Eight particles with a Coulomb-plus-linear potential in two dimensions: the lowest level of each permutation symmetry

Eight particles of equal mass move in the two-dimensional continuum at zero total momentum, with H = Σpᵢ²/2m + Σv(rᵢⱼ) over 28 pairs and v(r) = r − 0.5/r. Units are ħ = m = 1. Functions of their positions are sorted by Young diagrams, from the symmetric [8] to the antisymmetric [1,1,1,1,1,1,1,1]. Bound the bottom E of the spectrum for each diagram with at most four rows. Which orderings follow?

Bounds and ranges are rounded outwards (lower ends down, upper ends up). Gaps come from the printed numbers.

Pairs. At zero total momentum H is the sum over pairs of ap² + v with a = 2/8 (Hall–Post), so an even pair is above that operator's lowest even level, and an odd pair above its lowest odd one. These are at least −0.557 and 1.268. On average, even pairs outnumber odd ones by the diagram's content, Σ(column − row).
Stars. H is also half the sum, over each choice of a central particle, of the others moving independently around it in ap² + v with a = 1/7 (Lévy-Leblond). They must fill its levels as if each column of the diagram were one kind of fermion. Let Fₙ be the sum of the lowest n states; labels such as 1p count the levels within a partial wave. A column of length n then contributes [(8 − n)Fₙ + nFₙ₋₁]/2. The lowest states are at or above −1.479 (1s), 0.822 (1p ×2) and 1.053 (2s).
diagram | content | even, odd pairs | pairs: E ≥
[8] | 28 | 28, 0 | −15.60
[7,1] | 20 | 24, 4 | −8.30
[6,2] | 14 | 21, 7 | −2.83
[6,1,1] | 12 | 20, 8 | −1.00
[5,3] | 10 | 19, 9 | 0.82
[5,2,1] | 7 | 17.5, 10.5 | 3.56
[5,1,1,1] | 4 | 16, 12 | 6.30
[4,4] | 8 | 18, 10 | 2.65
[4,3,1] | 4 | 16, 12 | 6.30
[4,2,2] | 2 | 15, 13 | 8.12
[4,2,1,1] | 0 | 14, 14 | 9.95
[3,3,2] | 0 | 14, 14 | 9.95
[3,3,1,1] | −2 | 13, 15 | 11.77
[3,2,2,1] | −4 | 12, 16 | 13.60
[2,2,2,2] | −8 | 10, 18 | 17.25
Stars beat pairs for none of these; for [2,2,2,2] they give 4 F₄ + 4 F₃ ≥ 5.53.

Upper bounds come from one determinant for each column, a product that has exactly that symmetry because the columns fill nested sets of oscillator orbitals, the lowest being exp(−r²/2s), filled in the order x, y, xx, xy, …. With Q quanta, their internal kinetic energy is (Q + 7)/2s, and their potential energy is a sum of Talmi integrals Iₖ, the means of v in the densities r²ᵏ exp(−r²/2s). As v is concave in r², any tangent α + λr² lies above it, and that solvable problem bounds E from the same side (envelope theory). The gap to the best lower bound is relative to the trial state's kinetic energy.
diagram | Q | ⟨V⟩ | s | E ≤ | envelope: E ≤ | gap
[8] | 0 | 28I₀ | 0.108 | −9.45 | 12.91 | 19%
[7,1] | 1 | 24I₀ + 4I₁ | 0.138 | −0.90 | 18.23 | 26%
[6,2] | 2 | (83/4)I₀ + (13/2)I₁ + (3/4)I₂ | 0.168 | 6.06 | 22.90 | 33%
[6,1,1] | 2 | 20I₀ + 8I₁ | 0.17 | 6.53 | 22.90 | 28%
[5,3] | 3 | (73/4)I₀ + (15/2)I₁ + (9/4)I₂ | 0.196 | 11.89 | 27.10 | 43%
[5,2,1] | 3 | 17I₀ + 10I₁ + I₂ | 0.198 | 12.64 | 27.10 | 36%
[5,1,1,1] | 4 | (31/2)I₀ + (45/4)I₁ − I₂ + (9/4)I₃ | 0.222 | 17.16 | 30.97 | 44%
[4,4] | 4 | (33/2)I₀ + 7I₁ + (9/2)I₂ | 0.221 | 16.86 | 30.97 | 57%
[4,3,1] | 4 | (59/4)I₀ + (21/2)I₁ + (11/4)I₂ | 0.225 | 17.86 | 30.97 | 47%
[4,2,2] | 4 | 14I₀ + 12I₁ + 2I₂ | 0.226 | 18.29 | 30.97 | 42%
[4,2,1,1] | 5 | (209/16)I₀ + (209/16)I₁ − (21/16)I₂ + (51/16)I₃ | 0.247 | 22.11 | 34.57 | 50%
[3,3,2] | 5 | 12I₀ + 12I₁ + 4I₂ | 0.25 | 23.07 | 34.57 | 55%
[3,3,1,1] | 6 | (91/8)I₀ + (107/8)I₁ − (7/8)I₂ + (33/8)I₃ | 0.27 | 26.42 | 37.96 | 61%
[3,2,2,1] | 6 | (83/8)I₀ + (117/8)I₁ − (3/8)I₂ + (27/8)I₃ | 0.272 | 27.04 | 37.96 | 56%
[2,2,2,2] | 8 | (489/64)I₀ + (255/16)I₁ − (37/32)I₂ + (63/16)I₃ + (105/64)I₄ | 0.311 | 34.56 | 44.26 | 72%

What follows. The bounds order 45 of the 105 pairs of diagrams, through chains of these steps: [8] is below [7,1], [6,2] and [6,1,1]; [7,1] is below [5,3], [5,2,1], [5,1,1,1], [4,4], [4,3,1], [4,2,2], [4,2,1,1], [3,3,2] and [3,3,1,1]; [6,2] is below [5,1,1,1], [4,3,1], [4,2,2], [4,2,1,1], [3,3,2], [3,3,1,1] and [3,2,2,1]; [6,1,1] is below [4,2,2], [4,2,1,1], [3,3,2], [3,3,1,1], [3,2,2,1] and [2,2,2,2]; [5,3] and [5,2,1] are below [3,2,2,1] and [2,2,2,2]; [5,1,1,1] and [4,4] are below [2,2,2,2]. The step from [8] to [7,1] costs between 1.1 and 15.